Lehmann's bounds on two ¹A₁g levels of LiH₆⁷⁺ (centred hexagon, R = 1.5 bohr)

Two electrons move in the continuum around fixed nuclei: H(1), H(2), H(3), H(4), H(5) and H(6) go round a regular hexagon, at a distance R from Li at its centre, where R = 1.5. In atomic units Ĥ = h₁ + h₂ + 1/r₁₂, with h = −∇²/2 − 3/r_Li − 1/r_H(1) − 1/r_H(2) − 1/r_H(3) − 1/r_H(4) − 1/r_H(5) − 1/r_H(6). Energies omit the nuclear repulsion, 6·1/1.5 + 6·3/1.5 + 6·1/2.598 + 3·1/3 ≈ 19.309. The point group is D6h, with Li at (0, 0, 0) and H(1) at (1.50, 0, 0) and the others placed by symmetry. In the sector ¹A₁g (totally symmetric), the levels are E₀ ≤ E₁ ≤ …, with each multiplet counted once. Enclose the lowest few together.

Energy bounds are rounded outwards (lower ones and ρ down, upper ones up), and certified gaps are rounded up. The height above E₀ and its percentage come from the printed bounds.

The states of h below −2.1 are counted by the eigenvalues above 1 of its Birman–Schwinger kernel. Expanding that in 1995 Sturmians, with a bound on the rest, shows that eigenvalue number 24 is at most 0.963, so there are only 23: 4×a₁g + 3×e₁u + 3×a₂u + 2×e₂g + e₁g + b₁u + b₂u + e₂u. Gaussian orbitals |i⟩ approximate those, and e₁g + 2×a₁g + e₁u + b₁u + a₂u + e₂g more, marked °, allow for correlation. Bounds on their residuals prove h ≥ Σ eᵢ|i⟩⟨i| − 2.1(1 − P), where P projects on all 33. These are the main ones used below, with their radius about the centre of charge, their mean inverse distance from each kind of centre (which shows where they sit) and their e:

orbital | √⟨r²⟩ | ⟨1/r_Li⟩ | ⟨1/r_H(1)⟩ | e
1a₁g | 0.578 | 3.00 | 0.67 | −8.506
1e₁u | 1.35 | 0.92 | 0.71 | −5.138
2a₁g | 1.54 | 1.07 | 0.69 | −4.821
3a₁g | 1.8 | 0.69 | 0.51 | −3.173
4a₁g | 2.7 | 0.64 | 0.44 | −2.683
5a₁g° | 2.0 | 0.73 | 0.64 | −1.786
6a₁g° | 1.9 | 2.77 | 0.58 | −1.221

Without repulsion a configuration has its bare energy, the sum of its e. A state with an electron outside P is only known to lie above −8.506 − 2.1 = −10.606, a ceiling on every bound from these orbitals. Bazley's projection restores part of the repulsion: by Cauchy–Schwarz, 1/r₁₂ is at least the operator that is (Q r₁₂ Q)⁻¹ on a set Q of configurations and 0 elsewhere, so that replacement lowers every level.

Alone in Q, a configuration is lifted by 1/⟨r₁₂⟩, which is less than its true ⟨1/r₁₂⟩, while the others stay at their bare energies. The lowest few are:

sector | configuration | bare | ⟨r₁₂⟩ | bare + 1/⟨r₁₂⟩ | ⟨1/r₁₂⟩
¹A₁g | (1a₁g)² | −8.506 − 8.506 = −17.012 | 0.7305 | −15.64 | 1.87
¹A₁g | 1a₁g 2a₁g | −8.506 − 4.821 = −13.327 | 1.514 | −12.67 | 0.966
¹A₁g | 1a₁g 3a₁g | −8.506 − 3.173 = −11.679 | 1.809 | −11.13 | 0.673
¹A₁g | 1a₁g 4a₁g | −8.506 − 2.683 = −11.189 | 2.539 | −10.80 | 0.576
¹A₁g | 1a₁g 5a₁g° | −8.506 − 1.786 = −10.292 | 1.939 | −9.78 | 0.700
¹A₁g | (1e₁u)² | −5.138 − 5.138 = −10.276 | 1.712 | −9.69 | 0.838
¹A₁g | 1a₁g 6a₁g° | −8.506 − 1.221 = −9.727 | 1.524 | −9.07 | 1.56

That projection supplies a ρ ≤ Eₙ. Take the lowest n Ritz functions ψ of K correlated Gaussians, with upper bounds λ and residuals r = (Ĥ − λ)ψ. If their matrix of (Ĥ − x)(Ĥ − ρ) has k negative eigenvalues, then at least k levels lie between x and ρ, so Eₙ₋ₖ > x. That is Lehmann's bound. Even with half its kinetic energy, h is certified to stay above −15.1. So with T the electrons' kinetic energy and any s > 0, Ĥ + c ≥ (T + s)/2 for c = 30.2 + s/2. Dividing the product by Ĥ + c gives a weighted bound, in which (ρ + c)μ takes the place of ‖r‖² when x is near λ, for a certified μ ≥ 2⟨r|(T + s)⁻¹|r⟩. For comparison, "one by one" estimates the gap from applying that to single functions from the top down, each taking as its ρ the better of the result for the level above and Bazley's bound on it.

¹A₁g has 6·7/2 (a₁g⊗a₁g) + 4·5/2 (e₁u⊗e₁u) + 4·5/2 (a₂u⊗a₂u) + 3·4/2 (e₂g⊗e₂g) + 2·3/2 (e₁g⊗e₁g) + 2·3/2 (b₁u⊗b₁u) + 1·2/2 (b₂u⊗b₂u) + 1·2/2 (e₂u⊗e₂u) = 55 configurations. With Q made from the lowest orbitals:

orbitals | size of Q | E₀ ≥ | E₁ ≥ | E₂ ≥
1 | 1 | −15.644 | −13.327 | −11.679
3 | 2 | −15.634 | −13.327 | −11.679
4 | 4 | −15.571 | −12.589 | −11.679
5 | 5 | −15.567 | −12.588 | −11.679
9 | 7 | −15.566 | −12.587 | −11.679
13 | 13 | −15.552 | −12.584 | −11.189
23 | 29 | −15.533 | −12.546 | −11.111
28 | 40 | −15.504 | −12.539 | −11.086
33 | 55 | −15.430 | −12.470 | −11.081

Take n = 2, ρ = −11.081, s = 10 and c = 35.2. In brackets is each Ritz value's gap to its weighted lower bound, with both rounded outwards:

K | λ₀ | λ₁ | seconds
2 | −14.576 (14.755) | −11.463 (8.505) | 0.3
4 | −15.127 (3.366) | −12.160 (4.631) | 0.8
8 | −15.253 (0.414) | −12.341 (1.878) | 1.9
16 | −15.286 (0.076) | −12.391 (0.377) | 5.9
32 | −15.291 (0.012) | −12.400 (0.056) | 19
64 | −15.29247 (0.00086) | −12.4018 (0.0076) | 65

At K = 64, the certified gaps compare with the estimates from the matrix's diagonal alone:

level | ‖r‖²/(ρ − λ) | unweighted gap | μ(ρ + c)/(ρ − λ) | weighted gap | one by one
E₀ | 1.57/4.21147 ≈ 0.37 | 0.38 | 0.000149·24.119/4.21147 ≈ 0.00085 | 0.00086 | 0.0012
E₁ | 1.92/1.3208 ≈ 1.5 | 1.5 | 0.000407·24.119/1.3208 ≈ 0.0074 | 0.0076 | 0.0074

level | leading configurations (uncertified) | best enclosure | height above E₀
E₀ | (1a₁g)² 97% | [−15.29333, −15.29247] | —
E₁ | 1a₁g 2a₁g 94% | [−12.4094, −12.4018] | [2.88307, 2.89153] (±0.15%)